Bottom of the lowest band, from local energies, in a hexagonal lattice with plane group p6

A particle in the infinite continuum has H = −∇² + V, where

V = −0.3 C₁ + 0.3 C₂
C₁ = cos 2x + cos 2y + cos(2x − 2y)
C₂ = cos(3x − y) + cos(2x − 3y) + cos(x + 2y)

The coordinates are the phases bᵢ·r of the cell's reciprocal basis, so ∇² = ∂x² + ∂x∂y + ∂y², with energies in units of ħ²b₁²/2m. Reciprocal vectors G = (h, j) have integer entries, and |G|² = h² + hj + j². Bound the least energy E₀, which is measured from V's mean.

Bounds are rounded outwards (lower ones down, upper ones up). Percentages come from the printed numbers.

Term by term V ≥ −(0.3×3 + 0.3×3) = −1.8, and subdividing the cell proves V ≥ v = −1.21. To improve on E₀ ≥ −1.21, write H = (∇ + ∇S)†·(∇ + ∇S) + ε, with S real and periodic. Here ε = V + ∇²S − |∇S|² is the local energy of exp(−S). The first term is nonnegative and annihilates exp(−S), so min ε ≤ E₀ ≤ max ε (Barta).

Build S from C₁ and C₂. Each symmetrized wave C below has −∇²C = tC, so its coefficient in ∇Cᵢ·∇Cⱼ is that in CᵢCⱼ times (tᵢ + tⱼ − t)/2.

wave | t | size at most
C₁ | 4 | 3
C₂ | 7 | 3
C₃ = cos x + cos y + cos(x − y) | 1 | 3
C₄ = cos(2x − y) + cos(x − 2y) + cos(x + y) | 3 | 3
C₅ = cos 3x + cos 3y + cos(3x − 3y) | 9 | 3
C₆ = cos(4x − 2y) + cos(2x − 4y) + cos(2x + 2y) | 12 | 3
C₇ = cos(4x − 3y) + cos(3x + y) + cos(x − 4y) | 13 | 3
C₈ = cos 4x + cos 4y + cos(4x − 4y) | 16 | 3
C₉ = cos(5x − 3y) + cos(3x + 2y) + cos(2x − 5y) | 19 | 3
C₁₀ = cos(5x − y) + cos(4x − 5y) + cos(x + 4y) | 21 | 3
C₁₁ = cos(5x − 4y) + cos(4x + y) + cos(x − 5y) | 21 | 3
C₁₂ = cos(6x − 2y) + cos(4x − 6y) + cos(2x + 4y) | 28 | 3

C₁² = 3/2 + C₁ + C₆ + (1/2) C₈, so |∇C₁|² = 6 + 2 C₁ − 2 C₆ − 2 C₈
C₁C₂ = (1/2) C₃ + (1/2) C₄ + (1/2) C₅ + (1/2) C₇ + (1/2) C₉ + (1/2) C₁₀, so ∇C₁·∇C₂ = (5/2) C₃ + 2 C₄ + (1/2) C₅ − (1/2) C₇ − 2 C₉ − (5/2) C₁₀
C₂² = 3/2 + C₂ + C₁₁ + (1/2) C₁₂, so |∇C₂|² = 21/2 + (7/2) C₂ − (7/2) C₁₁ − (7/2) C₁₂

For S = s₁C₁ + s₂C₂, ε has mean −6 s₁² − 10.5 s₂², and its terms include C₁ times −0.3 − 4 s₁ − 2 s₁² and C₂ times 0.3 − 7 s₂ − 3.5 s₂².

The coefficients −0.075 and 3/70 would make ∇²S cancel V. Tuned for a term-by-term estimate, S = −0.078 C₁ + 0.042 C₂ gives
ε = −0.055026 − 0.000168 C₁ − 0.000174 C₂ + 0.01638 C₃ + 0.013104 C₄ + 0.003276 C₅ + 0.012168 C₆ − 0.003276 C₇ + 0.012168 C₈ − 0.013104 C₉ − 0.01638 C₁₀ + 0.006174 C₁₁ + 0.006174 C₁₂.
The waves add up to at most 0.30764 in size, so E₀ ≥ −0.3627.

Tuned for the true minimum, S = −0.077 C₁ + 0.039 C₂ gives
ε = −0.0515445 − 0.003858 C₁ + 0.0216765 C₂ + 0.015015 C₃ + 0.012012 C₄ + 0.003003 C₅ + 0.011858 C₆ − 0.003003 C₇ + 0.011858 C₈ − 0.012012 C₉ − 0.015015 C₁₀ + 0.0053235 C₁₁ + 0.0053235 C₁₂.
Subdivision proves −0.1449 ≤ ε ≤ 0.106 everywhere.

Since min ε is concave in S, it can be maximized numerically, and then proved by subdivision. The listed waves join S in order of their terms' sizes in the last ε above. The shortfall is measured from the upper end of −0.0553499 ≤ E₀ ≤ −0.0553498, which Ritz's method and a Schur complement give in 453 fully symmetric functions (the ground state is positive, so it has that symmetry).

waves in S | rounded coefficients of C₁, C₂ | E₀ ≥ | relative shortfall | time
C₁ and C₂ | −0.076, 0.039 | −0.1442 | 161% | 40 ms
+ C₃, C₁₀ | −0.080, 0.039 | −0.1178 | 113% | 41 ms
+ C₄, C₆, C₉ | −0.076, 0.040 | −0.0851 | 54% | 80 ms
+ C₅, C₇, C₈, C₁₁, C₁₂ | −0.078, 0.041 | −0.0618 | 12% | 0.1 s
+ 12 more from the previous row's ε | −0.078, 0.042 | −0.0565 | 2.1% | 0.4 s
+ 24 more from the previous row's ε | −0.078, 0.042 | −0.055407 | 0.10% | 2.2 s

Second-order perturbation theory gives −0.3²×(3/2)/4 − 0.3²×(3/2)/7 ≈ −0.05304, which is provably too high, by about 4.2% of |E₀|.

Scale V by λ, and compare the first row's bound and relative shortfall with those of the Schur complement on the 6 functions of least t, which lowers λV among the rest to a floor proved afresh for each λ. Barta's bounds use the unrounded coefficients.

λ | E₀ at most | floor of λV | rounded coefficients in S | Barta | Schur
0.25 | −0.003343377 | −0.301 | −0.019, 0.011 | −0.00906 (171%) | −0.003343399 (0.00066%)
1 | −0.0553498 | −1.21 | −0.076, 0.039 | −0.1442 (161%) | −0.055377 (0.049%)
4 | −1.055 | −4.81 | −0.23, 0.11 | −1.70 (61%) | −1.099 (4.2%)
16 | −10.80 | −19.3 | −0.53, 0.25 | −11.75 (8.8%) | −14.8 (37%)

Barta's bound is the higher only at λ = 16.